Lower bounds from spin-reflection positivity for a C₉H₉ radical with one square in the Pariser–Parr–Pople model

The molecule is C₉H₉, with the SMILES [CH2]C=C1C=CC1=CC=C. Its nine carbons, numbered in that order, have one π orbital each, and the nine bonds are 1–2–…–9 and 3–6. The Hamiltonian is H = −t Σ hᵢⱼ + U Σ nᵢ↑nᵢ↓ + Σ Vᵢⱼ(nᵢ − 1)(nⱼ − 1), where hᵢⱼ = Σσ (c†ᵢσ cⱼσ + h.c.) hops along a bond. Here t = 2.4 eV and U = 8 eV. The geometry is idealized as flat, with bonds of 1.4 Å, regular rings, radial bonds from the rings and 120° angles in the chains; 1–2–3–6, 3–6–7–8 and 6–7–8–9 are trans. The last sum has each pair of atoms once. At r Å apart, Vᵢⱼ is the screened form U/(2√(1 + 0.6117r²)) rounded to 0.01 eV, which at the shortest distances gives 2.70 eV at 1.40 Å, 2.17 eV at 1.98 Å and 1.87 eV at 2.42 Å.

E(M) is the lowest energy of this finite lattice model with nine π electrons and Sᶻ = M, that is, with total spin at least M. We certify these energies and the spin gap.

Bounds are rounded outwards (lower ones down, upper ones up), unless marked ≈. Differences and percentages come from the printed numbers, and errors marked < are rounded up.

Atoms 1, 3, 5, 7 and 9 form one sublattice, against four in the other, and we start from half the difference, M = 1/2. Exchange particles and holes for the down spins, with a sign on one sublattice. A state becomes a 126×126 matrix W, indexed by the occupations a of five up electrons and b of five down holes. H acts as L(W) = TW + WT + D∘W, where T is the spinless hopping, ∘ multiplies entries, and D(a, b) = ½Σᵢⱼ Vᵢⱼ(aᵢ − bᵢ)(aⱼ − bⱼ) with Vᵢᵢ = 8 eV. Moving one electron from atom 1 to 2 costs D = 8 − 2.7 = 5.3 eV. The matrix V has no eigenvalue below 4.60 eV, so the cross term −a·Vb is minus a Gram matrix.

Replacing a Hermitian W by |W| can't raise that term and changes no other, so some lowest state has W₀ ⪰ 0 (Lieb). If W ≻ 0 and L(W) ⪰ eW, then E(1/2) tr(W₀W) = tr(W₀L(W)) ≥ e tr(W₀W). This matrix form of Barta's bound needs only 126×126 factorizations for 15,876 amplitudes. The Hückel levels are ±5.545, ±3.575, ±2.670, ±1.086 and 0 eV. W = 1 has L(W) = 2T, so the lowest five give e ≈ 2×(−12.876) = −25.752 eV. The best determinant found gives −14.69568 eV and a converged Lanczos vector −16.23655 eV. Errors below are measured from the latter, as shares of the correlation energy between the two, 1.54087 eV.

The matrix exp(−βT) is a projected spin-density-wave state, and multiplying its entries by exp(−gD), a Jastrow factor, keeps it positive (β and g are in 1/eV). With tr W² = 1 and δ = 10⁻⁷ added to the diagonal, the largest e and the Rayleigh quotient bracket E(1/2) (a dash is below −100):

β | g = 0 | g = 0.02 | g = 0.05 | g = 0.07 | g = 0.1
0.2 | [−18.3, −13.5] | [−18.6, −13.0] | [−19.3, −12.1] | [−19.7, −11.4] | [−20.3, −10.3]
0.4 | [–, −15.0] | [−45, −15.33] | [−17.3, −15.32] | [−17.4, −15.0] | [−18.1, −14.3]
0.5 | [–, −14.9] | [−68, −15.40] | [−20.9, −15.69] | [−17.04, −15.61] | [−17.6, −15.1]
1 | [–, −14.1] | [–, −14.9] | [−42, −15.70] | [−30, −15.95] | [−23.5, −15.92]
2 | [–, −13.7] | [–, −14.6] | [−72, −15.48] | [−56, −15.80] | [−44, −15.89]
5 | [–, −13.7] | [–, −14.5] | [–, −15.43] | [–, −15.75] | [–, −15.85]

The best lower bound here, at β = 0.5 and g = 0.07, errs by 52%, and the best upper bound, at β = 1 and g = 0.07, by 19%. The latter state's own lower bound is worse than that of W = 1. Lanczos vectors grown from W = 1 needn't be positive, so δ is tuned for their lower bounds.

steps | least eigenvalue of W | δ | E(1/2) ≥ | error | E(1/2) ≤ | error
4 | −0.03 | 0.1 | −19.11 | 186% | −14.130 | 137%
8 | −0.01 | 0.1 | −17.81 | 102% | −15.989 | 16%
12 | −0.01 | 0.1 | −19.00 | 179% | −16.191 | 3.0%
16 | −0.002 | 0.01 | −17.33 | 71% | −16.2337 | 0.18%
24 | −9×10⁻⁵ | 3×10⁻⁴ | −16.46 | 15% | −16.23652 | 0.0019%
32 | 4×10⁻⁶ | 3×10⁻⁵ | −16.251 | 0.94% | −16.23655 | <0.0007%

After 81 Lanczos steps, W's eigenvalues begin 0.875, 0.285, 0.201, 0.178 and 0.150. With δ = 10⁻⁹ it proves −16.23656 ≤ E(1/2) ≤ −16.23655 eV, in 0.1 s. Other sectors go the same way.

M | size of W | free electrons | E(M) ≥ | E(M) ≤ | E(M) − E(M − 1)
1/2 | 126 | −25.752 | −16.2366 | −16.2365 | –
3/2 | 84 | −23.580 | −14.8387 | −14.8386 | [1.3978, 1.3980]
5/2 | 36 | −18.240 | −11.4987 | −11.4986 | [3.3399, 3.3401]
7/2 | 9 | −11.090 | −7.1388 | −7.1387 | [4.3598, 4.3600]
9/2 | 1 | 0.000 | 0.0000 | 0.0000 | [7.1387, 7.1388]

So the ground state is a doublet, and the lowest state of higher spin is 1.3978 to 1.3980 eV above it, against 2.172 eV for free electrons.